A sum of squares for the transverse-field Ising model on an open chain of seven sites

Each site has a spin ½ with Pauli matrices X, Y, Z, and a string is a product of these. Enclose the lowest eigenvalue E₀ of
  (a) H = 2Z₁Z₂ + 2Z₂Z₃ + 2Z₃Z₄ + 2Z₄Z₅ + 2Z₅Z₆ + 2Z₆Z₇ − X₁ − 2X₂ − 2X₃ − X₄ − 2X₅ − 2X₆ − X₇
  (b) H = Z₁Z₂ + Z₂Z₃ + Z₃Z₄ + Z₄Z₅ + Z₅Z₆ + Z₆Z₇ − X₁ − X₂ − X₃ − X₄ − X₅ − X₆ − X₇

Bounds are rounded outwards (lower ones down, upper ones up). Unless stated otherwise, percentages come from the rounded numbers as printed.

(a) Giving each term its own lowest eigenvalue, E₀ ≥ −23. The aim is to write the energy as a constant plus squares A†A, whose means cannot be negative. H is unchanged by the site permutation (1 7)(2 6)(3 5). Average the ground state over the group that this generates, and write ≃ between operators that then have equal means. Then H ≃ 4Z₁Z₂ + 4Z₂Z₃ + 4Z₃Z₄ − 2X₁ − 4X₂ − 4X₃ − X₄. In A†A, two strings with real coefficients leave a cross term only if they commute, and a relative factor i reverses that. Take
  A₁ = 8 + 3Z₅Z₆ − 6X₆ + 2iZ₆Y₇ − 4Z₄Z₆
    A₁†A₁ = 129 + 48Z₅Z₆ − 96X₆ − 64Z₄Z₆ − 24Z₄Z₅ − 24Y₆Y₇ ≃ 129 + 48Z₂Z₃ − 96X₂ − 64Z₂Z₄ − 24Z₃Z₄ − 24Y₁Y₂
  A₂ = 7 + 3Z₂Z₃ + 3Z₃Z₄ − 6X₃ + 2iY₃Z₄ + Z₂Z₄
    A₂†A₂ = 108 + 48Z₂Z₃ + 72Z₃Z₄ − 72X₃ + 32Z₂Z₄
  A₃ = 4 + 2Z₃Z₄ − 3X₄
    A₃² = 29 + 16Z₃Z₄ − 24X₄
  A₄ = 6 + 6Z₁Z₂ − 2X₂ − 3iY₁Z₂
    A₄†A₄ = 85 + 72Z₁Z₂ − 24X₂ − 36X₁ + 12Y₁Y₂
Let W = 2A₁†A₁ + 4A₂†A₂ + 3A₃² + 4A₄†A₄, and compare it with the energy term by term:
operator | coefficient in W | in 72H
Z₁Z₂ | 4·72 = 288 | 288
Z₂Z₃ | 2·48 + 4·48 = 288 | 288
Z₃Z₄ | 2·(−24) + 4·72 + 3·16 = 288 | 288
X₁ | 4·(−36) = −144 | −144
X₂ | 2·(−96) + 4·(−24) = −288 | −288
X₃ | 4·(−72) = −288 | −288
X₄ | 3·(−24) = −72 | −72
Z₂Z₄ | 2·(−64) + 4·32 = 0 | 0
Y₁Y₂ | 2·(−24) + 4·12 = 0 | 0
1 | 2·129 + 4·108 + 3·29 + 4·85 = 1117 | 0
So 72H ≃ W − 1117. As ⟨W⟩ ≥ 0, E₀ ≥ −1117/72 ≥ −15.5139.

For an upper bound, take these blocks side by side (unnormalized, with Z = 1 on ↑):
  |↑↑⟩ + |↑↓⟩ + 4|↓↑⟩ + |↓↓⟩ on sites 1 and 2, with ⟨X₁⟩ = ⟨X₂⟩ = 10/19, ⟨Z₂⟩ = 15/19, ⟨Z₁Z₂⟩ = −15/19
  |↑⟩ + 4|↓⟩ on site 3, with ⟨X₃⟩ = 8/17, ⟨Z₃⟩ = −15/17
  2|↑↑⟩ + 7|↑↓⟩ + |↓↑⟩ + |↓↓⟩ on sites 4 and 5, with ⟨X₄⟩ = 18/55, ⟨Z₄⟩ = 51/55, ⟨X₅⟩ = 6/11, ⟨Z₅⟩ = ⟨Z₄Z₅⟩ = −9/11
  |↑↑⟩ + 4|↑↓⟩ + |↓↑⟩ + |↓↓⟩ on sites 6 and 7, with ⟨X₆⟩ = ⟨X₇⟩ = 10/19, ⟨Z₆⟩ = 15/19, ⟨Z₆Z₇⟩ = −15/19
A term's mean is the product of its parts' means in the blocks. This gives ⟨H⟩ = 2·(−15/19) + 2·(15/19)·(−15/17) + 2·(−15/17)·(51/55) + 2·(−9/11) + 2·(−9/11)·(15/19) + 2·(−15/19) − 10/19 − 2·(10/19) − 2·(8/17) − 18/55 − 2·(6/11) − 2·(10/19) − 10/19 ≤ −14.6329.

Hence −15.5139 ≤ E₀ ≤ −14.6329, a gap of 6.0% of the trial energy's depth below the spectrum's mean (at 0). Numerically (uncertified) E₀ ≈ −14.9649, so the lower bound has 62% of the slack. Of the unrounded lower bound's slack in the ground state, in shares rounded to add up, the squares in turn hold 36%, 10%, 46%, 8%.

(b) Term by term, E₀ ≥ −13. Average as before. Then H ≃ 2Z₁Z₂ + 2Z₂Z₃ + 2Z₃Z₄ − 2X₁ − 2X₂ − 2X₃ − X₄. Take
  A₁ = 6 + 4Z₃Z₄ − 5X₃ + 3iY₂Z₃ − Z₃Z₅
    A₁†A₁ = 87 + 48Z₃Z₄ − 60X₃ − 12Z₃Z₅ − 8Z₄Z₅ − 30Y₂Y₃ ≃ 87 + 40Z₃Z₄ − 60X₃ − 12Z₃Z₅ − 30Y₂Y₃
  A₂ = 10 + 5Z₆Z₇ − 8X₇ − 2Z₅Z₇
    A₂² = 193 + 100Z₆Z₇ − 160X₇ − 40Z₅Z₇ − 20Z₅Z₆ ≃ 193 + 100Z₁Z₂ − 160X₁ − 40Z₁Z₃ − 20Z₂Z₃
  A₃ = 8 + 4Z₃Z₄ + 2Z₄Z₅ − 8X₄ + 2iY₄Z₅ + Z₃Z₅
    A₃†A₃ = 153 + 68Z₃Z₄ + 72Z₄Z₅ − 120X₄ + 32Z₃Z₅ ≃ 153 + 140Z₃Z₄ − 120X₄ + 32Z₃Z₅
  A₄ = 9 + 2Z₁Z₂ + 6Z₂Z₃ − 5X₂ − 3iZ₂Y₃
    A₄†A₄ = 155 + 36Z₁Z₂ + 108Z₂Z₃ − 90X₂ + 24Z₁Z₃ − 36X₃ + 30Y₂Y₃
Let W = 5A₁†A₁ + 3A₂² + 2A₃†A₃ + 5A₄†A₄:
operator | in W | in 240H
Z₁Z₂ | 3·100 + 5·36 = 480 | 480
Z₂Z₃ | 3·(−20) + 5·108 = 480 | 480
Z₃Z₄ | 5·40 + 2·140 = 480 | 480
X₁ | 3·(−160) = −480 | −480
X₂ | 5·(−90) = −450 | −480
X₃ | 5·(−60) + 5·(−36) = −480 | −480
X₄ | 2·(−120) = −240 | −240
Z₃Z₅ | 5·(−12) + 2·32 = 4 | 0
Y₂Y₃ | 5·(−30) + 5·30 = 0 | 0
Z₁Z₃ | 3·(−40) + 5·24 = 0 | 0
1 | 5·87 + 3·193 + 2·153 + 5·155 = 2095 | 0
So 240H ≃ W − 2095 − 30X₂ − 4Z₃Z₅. As ⟨W⟩ ≥ 0 and no string's mean exceeds 1 in size, E₀ ≥ (−2095 − 30 − 4)/240 = −2129/240 ≥ −8.8709.

For an upper bound, take these blocks side by side:
  3|↑↑⟩ + 2|↑↓⟩ + 6|↓↑⟩ + 2|↓↓⟩ on sites 1 and 2, with ⟨X₁⟩ = 44/53, ⟨X₂⟩ = 36/53, ⟨Z₂⟩ = 37/53, ⟨Z₁Z₂⟩ = −27/53
  2|↑↑⟩ + |↑↓⟩ + 7|↓↑⟩ + 2|↓↓⟩ on sites 3 and 4, with ⟨X₃⟩ = ⟨X₄⟩ = 16/29, ⟨Z₃⟩ = −24/29, ⟨Z₄⟩ = 24/29, ⟨Z₃Z₄⟩ = −21/29
  |↑↑↑⟩ + 2|↑↑↓⟩ + |↑↓↑⟩ + |↑↓↓⟩ + 3|↓↑↑⟩ + 6|↓↑↓⟩ + 2|↓↓↑⟩ + 2|↓↓↓⟩ on sites 5, 6 and 7, with ⟨X₅⟩ = 19/30, ⟨Z₅⟩ = −23/30, ⟨X₆⟩ = 7/10, ⟨X₇⟩ = 5/6, ⟨Z₅Z₆⟩ = −17/30, ⟨Z₆Z₇⟩ = −1/2
This gives ⟨H⟩ = −27/53 + (37/53)·(−24/29) − 21/29 + (24/29)·(−23/30) − 17/30 − 1/2 − 44/53 − 36/53 − 16/29 − 16/29 − 19/30 − 7/10 − 5/6 ≤ −8.2920.

Hence −8.8709 ≤ E₀ ≤ −8.2920, a gap of 7.0% of the trial energy's depth below the spectrum's mean (at 0). Numerically E₀ ≈ −8.5668, so the lower bound has 53% of the slack. The squares hold 51%, 10%, 7%, 18%, and the leftover terms 14%.